A wire network of four cells at flux 1/3 per square

· · 1 · ·
· 2 1 3 4
2 2 3 3 ·
· 2 3 · ·

Equal digits mark the unit squares of one cell, and thin wires follow the cells' outlines. With f = 1/3 flux quanta per square, bound the lowest eigenvalue λ of (−i d/ds − a)², where a is the vector potential along a wire and junctions are Kirchhoff. In a superconductor, λ sets the Little–Parks shift of Tc.

Bounds are rounded outwards (lower ones down, upper ones up). Percentages come from the printed bounds.

From the picture's lower left corner, the junctions are at A(2, 3), B(3, 3), C(4, 3), D(2, 2), E(4, 2), F(2, 0). A ring of length P whose flux is δ from an integer costs at least (2πδ/P)². Share out each wire's kinetic energy among rings:

cells enclosed | wires | P | flux | level | share | share×level ≥
1 | AB AD BD | 6 | 2/3 | π²/81 | 1/2 | 0.0609
2 | AD AF DF | 10 | 4/3 | π²/225 | 1/2 | 0.0219
3 | BC BD CE DF EF | 10 | 4/3 | π²/225 | 1/2 | 0.0219
4 | CE CE′ | 4 | 1/3 | π²/36 | 1/2 | 0.1370
1, 2, 3, 4 | AB AF BC CE′ EF | 18 | 11/3 | π²/729 | 1/2 | 0.0067

No wire's shares may exceed 1 in all, and each wire collects share×level from every ring through it. The phase θ is for later.

wire | cells beside it | ℓ | θ = 2πf∫x dy | share used | cost per probability
AB | 1 | 3 | −2π/3 | 1 | 0.0609 + 0.0067 = 0.0676
AD | 1, 2 | 1 | −4π/3 | 1 | 0.0609 + 0.0219 = 0.0828
AF | 2 | 7 | −4π/3 | 1 | 0.0219 + 0.0067 = 0.0286
BC | 3 | 1 | 0 | 1 | 0.0219 + 0.0067 = 0.0286
BD | 1, 3 | 2 | −2π | 1 | 0.0609 + 0.0219 = 0.0828
CE | 3, 4 | 1 | −8π/3 | 1 | 0.0219 + 0.1370 = 0.1589
CE′ | 4 | 3 | −10π/3 | 1 | 0.1370 + 0.0067 = 0.1437
DF | 2, 3 | 2 | −8π/3 | 1 | 0.0219 + 0.0219 = 0.0438
EF | 3 | 4 | −14π/3 | 1 | 0.0219 + 0.0067 = 0.0286

The cheapest wire bounds the whole, so λ ≥ 0.0286, set by AF, BC and EF. From above, London's trial state has constant modulus. If its phase winds (1, 1, 1, 0) times around the cells, its loop currents 2πj obey Kirchhoff's equations, with lengths as resistances and winding − flux as the source:

6j₁ − j₂ − 2j₃ = 1 − 2/3
−j₁ + 10j₂ − 2j₃ = 1 − 4/3
−2j₁ − 2j₂ + 10j₃ − j₄ = 1 − 4/3
−j₃ + 4j₄ = −1/3

Thus j ≈ (0.03461, −0.03858, −0.04355, −0.09422), and Σj×(right side) ≈ 0.07032. Times 4π², over the total length 24, this gives λ ≤ 0.1157. The windings (1, 1, 2, 0) give the next-lowest value, 0.1653.

Solving on each wire gives an exact count. The levels below k² number Σ⌊kℓ/π⌋ plus the negative pivots of the Hermitian matrix with diagonal Σ cot kℓ and off-diagonals −Σexp(iθ)/sin kℓ.

Here every kℓ is below π, so only the pivots count.

k | pivots, A to F | count
0.2769 | 4.05, 5.60, 5.56, 2.73, 2.94, 0.0023 | 0
0.277 | 4.04, 5.59, 5.56, 2.73, 2.94, −0.00068 | 1

The count gives 0.076673 ≤ λ ≤ 0.076729. The rings reach 37% of that upper bound, and London's exceeds it by 51%.

The three methods at this and other fields:

flux f | rings' bound, best shares | λ | London's bound | windings
1/20 | 0.0165 | 0.0282 to 0.0283 | 0.0287 | (0, 0, 0, 0)
1/10 | 0.0297 | 0.0630 to 0.0631 | 0.0783 | (0, 0, 1, 0)
1/5 | 0.0176 | 0.0492 to 0.0493 | 0.0638 | (0, 1, 1, 0)
3/10 | 0.0209 | 0.0582 to 0.0583 | 0.0897 | (1, 1, 1, 0)
1/3 | 0.0301 | 0.076673 to 0.076729 | 0.116 | (1, 1, 1, 0)
2/5 | 0.0351 | 0.0896 to 0.0897 | 0.141 | (1, 1, 2, 0)
1/2 | 0.0193 | 0.0265 to 0.0266 | 0.106 | (1, 2, 2, 0)